Ground-state conditions on ⟨X⟩ for the transverse-field Ising model on a partly diamond-decorated trellis lattice, J = (−0.5, 1, 0.5, 1), h = 1.2

Spins 1/2 with Pauli matrices X, Y, Z sit on the infinite trellis lattice with each bond of one kind replaced by a bonded pair of sites, each joined to both its ends. Its 2D cell has six sites (A1, A2, B1 to B4), and B1(−1,0) is B1 shifted by (−1,0) cells. Each cell's 13 bonds form four symmetry classes:
class 1, J₁ = −0.5: A1–B1, A1–B1(−1,0), A1–B2, A1–B2(−1,0), A2–B3, A2–B3(−1,0), A2–B4, A2–B4(−1,0) (making one-dimensional strands)
class 2, J₂ = 1: B1–B2, B3–B4 (making dimers)
class 3, J₃ = 0.5: A1–A2, A1–A2(1,0) (original bonds, making chains)
class 4, J₄ = 1: A1–A2(0,1) (original bonds, making dimers)
H = Σ J ZᵢZⱼ − h Σ Xᵢ counts each bond once, with h = 1.2. Bound x(A), the mean of ⟨X⟩ over the A sites, from both sides, for every periodic state that has the least energy per site, e.

Bounds and ranges are rounded outwards (lower ends down, upper ends up). Widths and percentages come from the printed numbers.

Let z₁, z₂, z₃, z₄ be the means of ⟨ZZ⟩ over each class and x(A), x(B) those of ⟨X⟩ over each letter's sites. Then e = −(2/3)z₁ + (1/3)z₂ + (1/6)z₃ + (1/6)z₄ − 0.4 x(A) − 0.8 x(B). A ground state is stationary, ⟨[H, O]⟩ = 0 for any local O. It is also stable, ⟨P†[H, P]⟩ ≥ 0, as no local operator P can lower its energy (Bratteli–Kishimoto–Robinson). Both conditions are linear in the state, so they survive averaging over symmetries.

Call A1 site 0 and its neighbours B1, B2, B1(−1,0), B2(−1,0), A2, A2(1,0), A2(0,1) sites 1 to 7. Then
  [H, Z₀]/2i = 1.2 Y₀
  [H, Y₀]/2i = −1.2 Z₀ + 0.5 X₀Z₁ + 0.5 X₀Z₂ + 0.5 X₀Z₃ + 0.5 X₀Z₄ − 0.5 X₀Z₅ − 0.5 X₀Z₆ − X₀Z₇
For P = aZ₀ + ibY₀, stability reads a²(1.2 x(A)) + 2ab(1.2) + b²(1.2 x(A) + 2z₁ − z₃ − z₄) ≥ 0 for all real a and b. So x(A) > 0 and, since |⟨ZZ⟩| ≤ 1, the determinant gives 1.2 x(A)² + 4x(A) ≥ 1.2. That alone proves x(A) ≥ 0.276.
Stationarity of Y₀Z₁, with equivalent strings merged, is
  0.5 x(A) + 1.2 ⟨Y₀Y₁⟩ − 1.2 z₁ + 0.5 ⟨X₀Z₁Z₂⟩ + 0.5 ⟨X₀Z₁Z₃⟩ + 0.5 ⟨X₀Z₁Z₄⟩ − 0.5 ⟨X₀Z₁Z₅⟩ − 0.5 ⟨X₀Z₁Z₆⟩ − ⟨X₀Z₁Z₇⟩ = 0.

Any state bounds e from above. These repeat a unit along the given cell vectors, perhaps with commuting or disjoint gates on top, so that interval arithmetic can evaluate them on the infinite lattice.
optimized unit | repeated by | e ≤
six unentangled spins | (1,0) (0,1) | −1.3644
six spins with 13 commuting gates exp(−iθSᶻSᶻ), one a bond, in local axes | (1,0) (0,1) | −1.4131
one 16-site and one 2-site cluster | (3,0) (1,−1) | −1.4116
one 12-site cluster joined by two 4-site gates | (2,0) (1,−1) | −1.4135

The matrix ⟨P†Q⟩ over any list of operators is positive semidefinite in every state. A ground state averaged over symmetries keeps its energy, so entries can be equated under translations and 8 point operations, and many vanish or coincide by spin symmetries and time reversal. Optimizing over the remaining entries, or moments, is a semidefinite program, whose dual certificate is verified in interval arithmetic. Lists are centred on A1 and B1, with 1 included, and reach is the sum of an operator's sites' distances from the centre, in bonds. This positivity uses X, Y, Z to reach 2 (72+39); H's own bond strings to reach 4 (36+17); other Pauli strings on bonds to reach 2 (72+40). Stability uses X, Y, Z to reach 1 (24+12); bond strings to reach 2 (81+45). The equations come from those short products O of two listed operators whose commutator needs no new moment. Each row minimizes and maximizes x(A), and also e where no trial energy is assumed.
row | constraints | moments | equations | x(A) | width, of the possible 2 | e | seconds for x(A)
1 | positivity, and e at most the unentangled state's | 848 | 0 | 0.132 to 0.902 | 39% | ≥ −1.4211 | 1
2 | positivity, and e at most the best trial state's | 848 | 0 | 0.382 to 0.671 | 14% | ≥ −1.4211 | 1
3 | positivity and stationarity, with no trial state | 848 | 27 | −0.919 to 0.919 | 92% | −1.4208 to 1.6387 | 1
4 | row 3, and stability for P on one site | 848 | 27 | 0.425 to 0.899 | 24% | −1.4208 to −1.2119 | 1
5 | row 3, and stability for sums of one-site operators | 848 | 27 | 0.438 to 0.886 | 22% | −1.4208 to −1.2980 | 2
6 | row 5, with bond strings in those sums | 1462 | 154 | 0.438 to 0.886* | 22% | −1.4208 to −1.3083* | 14
7 | row 6 without stationarity | 1462 | 0 | 0.161 to 1.000* | 42% | −1.4211 to −1.3083* | 10
8 | row 6, and e at most the best trial state's | 1462 | 154 | 0.438 to 0.634* | 9.8% | ≥ −1.4208 | 15
9 | row 8 with longer lists | 3584 | 419 | 0.438 to 0.634* | 9.8% | ≥ −1.4208 | 53

A * marks a valid bound from a solve that stopped short. A row inherits any bound of a row whose constraints it includes, where that is tighter than its own solve gave. Row 9 takes X, Y, Z to reach 3 (147+105); H's own bond strings to reach 5 (76+50) for positivity and X, Y, Z to reach 2 (72+39) for stability. With no wavefunction at all, the conditions prove e ≤ −1.3083, which is weaker than even the unentangled state.

The rows' certificates aren't printed. Row 3 gives the best lower bound on e, and a trial state the best upper one. So −1.4208 ≤ e ≤ −1.4135, which is 0.0491 to 0.0564 below the unentangled state's −1.3644.
The result is 0.438 ≤ x(A) ≤ 0.634, from row 8. The unentangled state has 0.418, which is ruled out, and the best trial state has 0.483. Row 8 also bounds other symmetry-averaged means:
mean | proved range
z₁ | 0.231 to 0.426 (valid, but the solve stopped short)
z₂ | −0.206 to −0.027 (valid, but the solve stopped short)
z₃ | −0.862 to −0.606 (valid, but the solve stopped short)
ZZ on A1–B3 (2 steps apart) | −0.440 to −0.192 (valid, but the solve stopped short)
ZZ on A1–A1(1,0) (2 steps apart) | 0.582 to 0.879 (valid, but the solve stopped short)
ZZ on A1–A2(1,1) (3 steps apart) | −0.926 to −0.556 (valid, but the solve stopped short)